Barta's bound for the Heisenberg model on a 14-site fragment of the simple cubic lattice

For 14 spins 1/2, H = Σ Sᵢ·Sⱼ over 19 bonds: 1–3, 1–8, 2–5, 2–9, 3–4, 3–6, 3–10, 4–5, 4–11, 5–7, 5–12, 6–13, 7–14, 8–10, 9–12, 10–11, 10–13, 11–12, 12–14. Bound the lowest energy E with total Sᶻ = 0, and the step from E to the lowest energy with Sᶻ = 1.

Bounds are rounded outwards (lower ones down, upper ones up) unless marked “about”. Errors and the step's range come from the printed bounds.

Rotating the sublattice {1,2,4,6,7,10,12} by π about z (Marshall) makes every exchange element −1/2, so E ≥ min Hψ/ψ for any ψ > 0 on the 3432 configurations with 7 spins down. By Lieb–Mattis the ground state has spin (7 − 7)/2 = 0, so E is its energy. If a counts antiparallel bonds, ψ = 1 has Hψ/ψ = 4.75 − a. As a is at most 19 and averages 19×2×7×7/(14×13) = 133/13, −14.25 ≤ E ≤ −5.480.

Take ψ = tᵃ with t = 1.3. Exchanging an antiparallel bond's spins adds −½t^(the change in a) to the diagonal energy. The worst configuration at each a:
a | configurations | down spins of the worst | Hψ/ψ
19 | 2 | {1,2,4,6,7,10,12} | −4.75 − ½(4t⁻² + 9t⁻⁴ + 4t⁻⁵ + 2t⁻⁶) ≥ −8.255
17 | 12 | {2,3,4,7,8,12,13} | −3.75 − ½(1 + 9t⁻² + 2t⁻³ + 4t⁻⁴ + t⁻⁶) ≥ −8.172
15 | 86 | {1,2,6,7,10,11,12} | −2.75 − ½(t⁴ + 14t⁻²) ≥ −8.321
14 | 64 | {1,2,4,6,7,10,11} | −2.25 − ½(t⁵ + 2 + t⁻¹ + 6t⁻² + t⁻³ + 3t⁻⁴) ≥ −8.020
13 | 312 | {2,6,7,8,10,11,12} | −1.75 − ½(t⁴ + 2t² + 2 + 8t⁻²) ≥ −8.235
12 | 312 | {2,4,6,7,8,10,11} | −1.25 − ½(t⁵ + t² + 4 + 2t⁻¹ + 4t⁻²) ≥ −7.905
11 | 766 | {2,3,4,5,7,8,13} | −0.75 − ½(t⁶ + t⁴ + 2t² + 7t⁻²) ≥ −8.353
10 | 664 | {2,3,5,7,8,10,13} | −0.25 − ½(t⁵ + t⁴ + 2t² + t + 2 + t⁻¹ + 2t⁻²) ≥ −7.851
9 | 484 | {2…8} | 0.25 − ½(t⁶ + t⁴ + 4t² + 2 + t⁻²) ≥ −8.268
8 | 472 | {2,4,5,7,8,10,11} | 0.75 − ½(t⁴ + 2t³ + 5t²) ≥ −7.101
7 | 182 | {1…7} | 1.25 − ½(2t⁶ + t⁴ + 4t²) ≥ −8.385
6 | 56 | {1,2,3,6,8,9,10} | 1.75 − ½(t⁵ + 2t⁴ + t³ + 2) ≥ −5.062
4 | 16 | {1,3,4,6,8,10,11} | 2.75 − ½(2t⁵ + t² + 1) ≥ −2.308
3 | 4 | {1,3,4,6,8,10,13} | 3.25 − ½(2t³ + 1) ≥ 0.553
So E ≥ −8.385. Raising t worsens the row a = 7, and lowering it a = 15. Numerically, those values of a hold 0.036% and 26% of the true state's weight.

For comparison, H is the sum of the stars of 2, 3 and 4 bonds around {1,2,4,6,7,10,12}, with the minima −(2 + 2)/4, −(3 + 2)/4 and −(4 + 2)/4, so E ≥ −4×1 − 1.25 − 2×1.5 = −8.25.

The eigenvector certifies −7.62373 ≤ E ≤ −7.62372. Barta's and Rayleigh's bounds, each optimized, with parameters counted after symmetry and errors relative to that upper end:
  tᵃ (1 parameter): −8.324 (9.2%) and −7.135 (6.4%)
  a factor per bond (5 parameters): −8.099 (6.2%) and −7.370 (3.3%)
  + pairs at distance 2 (10 parameters, 0.1 s): −7.856 (3.0%) and −7.538 (1.1%)
  + all pairs (14 parameters, 0.1 s): −7.782 (2.1%) and −7.613 (0.14%)
Rayleigh's best t is about 1.445, and at its unrounded value Barta's bound is about −14.2.

With 6 spins down, such functions give [−7.27, −6.988]. So by them alone the singlet–triplet gap lies between −7.27 + 7.613 = 0.343 and −6.988 + 7.782 = 0.794. That sector's eigenvector certifies [−7.01622, −7.01621], and the two eigenvectors narrow the difference to [0.6075, 0.60752].